Weighted clusters for a compass–Γ-type model on a bond-depleted triangular lattice, K = (−1, −1), Γ = −0.3

Spins 1/2 with Pauli matrices σ = (X, Y, Z) sit on an infinite triangular lattice with 1/2 of its bonds removed. Its 2D cell has four sites (A1, A2, B1, B2), and B2(0,1) is B2 shifted by (0,1) cells. Each cell's six bonds form two symmetry classes:
class 1, K₁ = −1: x-bonds A1–B2(0,1), A2–B1; y-bonds A1–B1, A2–B2 (making chains)
class 2, K₂ = −1: z-bonds A1–A2(−1,0), A1–A2(−1,1) (making chains)
H = Σ K σᵞᵢσᵞⱼ + Γ Σ (σᵅᵢσᵝⱼ + σᵝᵢσᵅⱼ) counts each bond once, with Γ = −0.3. Here γ is the bond's own axis, and α and β are the other two. Bound the ground-state energy per site, e.

Bounds are rounded outwards (lower ones down, upper ones up). Gaps and percentages come from the printed numbers.

Let k₁, k₂ be the means of ⟨σᵞσᵞ⟩ over each class and g₁, g₂ those of ⟨σᵅσᵝ + σᵝσᵅ⟩ over each class. Then e = −k₁ − 0.5 k₂ − 0.3 g₁ − 0.15 g₂. A symmetry that permutes the bonds' axes permutes X, Y and Z with them, by a rotation that includes time reversal if the permutation is odd. One bond is diagonal in Bell states, with levels 1, 1, −0.4, −1.6. Term by term, e ≥ −(3/2) × 1.6 = −2.4000.

Any state bounds e from above. These repeat a unit along the given cell vectors, perhaps with commuting or disjoint gates on top, so that interval arithmetic can evaluate them on the infinite lattice.
optimized unit | repeated by | e ≤
four unentangled spins | (1,0) (0,1) | −0.8612
four spins with 6 commuting gates exp(−iθSᶻSᶻ), one a bond, in local axes | (1,0) (0,1) | −1.0932
one 16-site cluster | (2,0) (0,2) | −1.0798
one 16-site cluster joined by three 4-site and one 3-site gate | (2,0) (0,2) | −1.1310

For Anderson's cluster bound, spread one cell's total couplings, −4 for k₁, −2 for k₂, −1.2 for g₁ and −0.6 for g₂, over the matching terms in a cluster, to make an operator W. Averaged over its symmetry copies, ⟨W⟩ = 4e in the ground state, so e ≥ λ/4 for its lowest eigenvalue λ. The weights can be tuned, and other terms added with weights that cancel over equivalent places, since neither changes that average. These are five of 38 clusters tried with tuned weights, each the best trade-off of bound and simplicity in its size range, except IV, picked as a weaker contrast:
I, A1 with its four neighbours: A1, B1, B2(0,1), A2(−1,0), A2(−1,1)
II, A1 with its four neighbours and two further sites: A1, B1, B2(0,1), A2(−1,0), A2(−1,1), A2, A2(0,1)
III, A1 with its four neighbours and three further sites: A1, A2(−1,0), A2(−1,1), B1(−1,0), B2(−1,1), A1(−1,0), B1, B2(0,1)
IV, a class-2 bond with four of its six neighbours and two further sites: A1, A2(−1,0), B1, B1(−1,0), A1(0,−1), A2(−1,1), B2, B2(−1,1)
V, A1 with its four neighbours and five further sites: A1, A2(−1,0), A2(−1,1), B1(−1,0), B2(−1,1), A1(−1,0), B1, B2(0,1), B2(−1,0), B1(−1,1)

The table has certified lower bounds on e, with the number of free weights in brackets. The gap is from a row's best bound to the best trial state's energy, relative to that energy's magnitude, 1.1310.
cluster | sites | bonds by class | equal weights | tuned weights | added pair terms | added four-site terms | gap | seconds
I | 5 | 2+2 | −1.3013 | none free | −1.3013 (3) | none free | 15% | <0.1
II | 7 | 4+2 | −1.4982 | −1.2675 (2) | −1.2231 (26) | not run | 8.1% | 0.6
III | 8 | 6+2 | −1.2981 | −1.2576 (4) | −1.2053 (44) | not run | 6.6% | 1
IV | 8 | 4+3 | −1.6873 | −1.6685 (4) | −1.6662 (44) | not run | 47% | 3
V | 10 | 8+2 | −1.2718 | −1.2360 (6) | not run | not run | 9.3% | 5
On III, tuned weights close 24% of the gap from −1.2981 and added pair terms 31%. The 7 sites of II beat the 8 of IV by 0.4431.

Number the sites of V from 1 to 10. Each row's terms share its weight evenly.
for | terms | equal weight | mean in a ground state of that W | tuned weight
k₁ | 1–7, 1–8 | −1 | 0.469 | −2.3
k₁ | 2–4, 3–5 | −1 | 0.420 | −0.8
k₁ | 2–9, 3–10 | −1 | 0.645 | −0.5
k₁ | 4–6, 5–6 | −1 | 0.654 | −0.4
k₂ | 1–2, 1–3 | −2 | 0.564 | −2
g₁ | 1–7, 1–8 | −0.3 | 0.952 | −0.6
g₁ | 2–4, 3–5 | −0.3 | 0.762 | −0.3
g₁ | 2–9, 3–10 | −0.3 | 1.299 | −0.1
g₁ | 4–6, 5–6 | −0.3 | 1.206 | −0.2
g₂ | 1–2, 1–3 | −0.6 | 0.843 | −0.6
Equal weights let k₁ be 0.420 on 2–4 but 0.654 on the equivalent 4–6. Tuning gives these two terms the weights −0.40 and −0.20, and both means become 0.568 in a mixture of the tuned W's lowest states. With these rounded weights, interval Cholesky factorization proves W ≥ −4.9464, so e ≥ −1.2366. The table's −1.2360 comes from a separate certificate, with the weights tuned to seven decimals.

The best lower bound is the table's entry for III with added pair terms, whose certificate isn't printed. So −1.2053 ≤ e ≤ −1.1310, which is 0.2698 to 0.3441 below the unentangled state's −0.8612. Diagonalizing 16 sites with periods (2,0) (0,2) gives an uncertified −1.1471.
uncertified mean | optimum of cluster III | best trial state | difference × coefficient in e
k₁ | 0.5655 | 0.5088 | 0.0567
k₂ | 0.4553 | 0.4520 | 0.0017
g₁ | 1.0691 | 1.0217 | 0.0142
g₂ | 0.6091 | 0.5985 | 0.0016
The last column adds up to 0.0742, which differs from cluster III's gap of 0.0743 owing to rounding.

Retuning cluster III, without added terms, at other values of Γ gives these bounds, beside its uncertified means:
Γ | e ≥ | k₁ | k₂ | g₁ | g₂
−0.9 | −2.1584 | 0.58 | 0.40 | 1.16 | 0.75
−0.7 | −1.8534 | 0.58 | 0.43 | 1.16 | 0.71
−0.5 | −1.5527 | 0.58 | 0.46 | 1.16 | 0.66
−0.1 | −0.9719 | 0.57 | 0.52 | 1.12 | 0.53
0.1 | −0.9719 | 0.57 | 0.53 | −1.12 | −0.53
0.5 | −1.5527 | 0.58 | 0.46 | −1.16 | −0.67
Used as a trial state at another Γ, the original ground state has energy e + (g₁ + 0.5 g₂)(Γ + 0.3), which can't be below that row's bound. Since e ≤ −1.1310, Γ = −0.1 gives g₁ + 0.5 g₂ ≥ (−0.9719 + 1.1310)/0.2 ≥ 0.795 and Γ = −0.9 gives g₁ + 0.5 g₂ ≤ (−2.1584 + 1.1310)/(−0.6) ≤ 1.713.